Blume–Emery–Griffiths model on the stacked honeycomb lattice, with J₁, J₂, K₁ and D

The infinite stacked honeycomb lattice consists of the integer points (x, y, z) with x − y not divisible by 3, with metric R² = x² + xy + y² + 2z². Each site has a spin S = 0 or ±1, and H = Σ J SᵢSⱼ + Σ K Sᵢ²Sⱼ² + Σ D Sᵢ², counting each pair once, with couplings labelled by symmetry class.

class | R² | example | pairs per site
1 | 1 | (1,0,0) to (0,1,0) | 3/2
2 | 2 | (1,0,0) to (1,0,1) | 1

Bound the ground-state energy per site, E₀, for (J₁, J₂, K₁, D) = (5, 1, 4, 3), (4, 1, 1, 1) and (−3, −1, 1, 2).

With spatial averages Q = ⟨S²⟩, C = ⟨SᵢSⱼ⟩ and X = ⟨Sᵢ²Sⱼ²⟩, the energy per site is E = (3/2)J₁C₁ + J₂C₂ + (3/2)K₁X₁ + DQ. An inequality that holds in every state of a small cluster can be averaged over all the cluster's symmetry images. That makes it a linear constraint on these moments in any configuration, periodic or not. Below, a, b, c, … are the values on a cluster's sites, in order, and brackets give the classes of their pairs. Each step adds a constraint that the last optimum violates, and minimizes E again. The steps were picked from a wider search, with the final certificate known.

For (5, 1, 4, 3), E = 3Q + (15/2)C₁ + C₂ + 6X₁. Term by term, E ≥ −17/2 at the moments (Q, C₁, C₂, X₁) = (0, −1, −1, 0).
On the pair a (1,0,0), b (0,1,0) [in class 1], ab + a²b² ≥ 0 in all 3² states, so L₁ = C₁ + X₁ ≥ 0. It was −1 at the last optimum; now linear programming gives E ≥ −5/2 at (0, −1, −1, 1).
On the sites of L₁, a² + b² − 2a²b² ≥ 0 in all 3² states, so L₂ = Q − X₁ ≥ 0. It was −1; now E ≥ −1 at (0, 0, −1, 0).
On (1,0,0), (1,0,1) [in class 2], a² + b² + 2ab ≥ 0 in all 3² states, so L₃ = Q + C₂ ≥ 0. It was −1; now E ≥ 0 at (0, 0, 0, 0).
The certificate is E = (15/2)L₁ + (3/2)L₂ + L₃ + (1/2)Q, in which no term is negative. From above, a search of periodic cells suggests S = 0 everywhere. Per cell SᵢSⱼ sums to 0 over 3 and 0 over 2 pairs, which matches the optimum, so E₀ = 0.
Relative to the ordering energy (a uniformly random configuration’s energy minus this one’s), 14/3, the gap went 182%, 54%, 21%, 0, and dropping one constraint reopens it to 161% (L₁), 32% (L₂) or 21% (L₃). For general couplings the multipliers are 3J₁/2 on L₁, (3J₁ − 3K₁)/2 on L₂, J₂ on L₃ and (3K₁ + 2D − 3J₁ − 2J₂)/2 on Q. Varying K₁ alone, the proof holds for 11/3 ≤ K₁ ≤ 5. Below 11/3 the structure is beaten by S = −1 where 2x − 2y + 3z ≡ 1, 2 mod 6; otherwise S = +1 (4-site cell), with moments (1, −1, −1, 1).

For (4, 1, 1, 1), E = Q + 6C₁ + C₂ + (3/2)X₁. With L₁ to L₃, E ≥ −9/2 at (1, −1, −1, 1).
The certificate is E + 9/2 = (5/2)L₁ + L₂ + (7/2)(1 + C₁) + (1 + C₂). Take S = −1 where 2x − 2y + 3z ≡ 1, 2 mod 6; otherwise S = +1 (4-site cell). Per cell SᵢSⱼ sums to −6 over 6 and −4 over 4 pairs, which matches the optimum, so E₀ = −9/2.
Relative to the ordering energy, 4/3 + 9/2 = 35/6, dropping one constraint reopens the gap to 26% (L₁). Dropping just L₂ costs nothing. For general couplings the multipliers are (3K₁ + 2D)/2 on L₁, D on L₂, (3J₁ − 3K₁ − 2D)/2 on (1 + C₁) and J₂ on (1 + C₂). Varying J₂ alone, the proof holds for J₂ ≥ 0. Below 0 the structure is beaten by S = −1 where x − y ≡ 2 mod 3; otherwise S = +1 (2-site cell), with moments (1, −1, 1, 1).

For (−3, −1, 1, 2), E = 2Q − (9/2)C₁ − C₂ + (3/2)X₁. With L₁ to L₃, E ≥ −11/2 at (0, 1, 1, 0).
On the sites of L₁, the integer N = b−a has ⟨N⟩ = 0 and ⟨N²⟩ = 2Q − 2C₁, so N(N−1) ≥ 0 gives L₄ = Q − C₁ ≥ 0. It was −1; now E ≥ −7/2 at (1, 1, 1, 0).
On the sites of L₁, −ab + a²b² ≥ 0 in all 3² states, so L₅ = −C₁ + X₁ ≥ 0. It was −1; now E ≥ −2 at (1, 1, 1, 1).
The certificate is E + 2 = 2L₄ + (3/2)L₅ + (1 − C₁) + (1 − C₂). Take S = +1 everywhere. Per cell SᵢSⱼ sums to 3 over 3 and 2 over 2 pairs, which matches the optimum, so E₀ = −2.
Relative to the ordering energy, 2 + 2 = 4, the gap went 88%, 38%, 0, and dropping one constraint reopens it to 38% (L₅). Dropping just L₄ costs nothing. As X₁ = 1 + L₅ − (1 − C₁), and X₁ ≤ 1 always, any configuration within ε of E₀ has 1 − ε ≤ X₁ ≤ 1.

The searches whose results were kept took 0.01 s, with candidate clusters and inequalities already listed.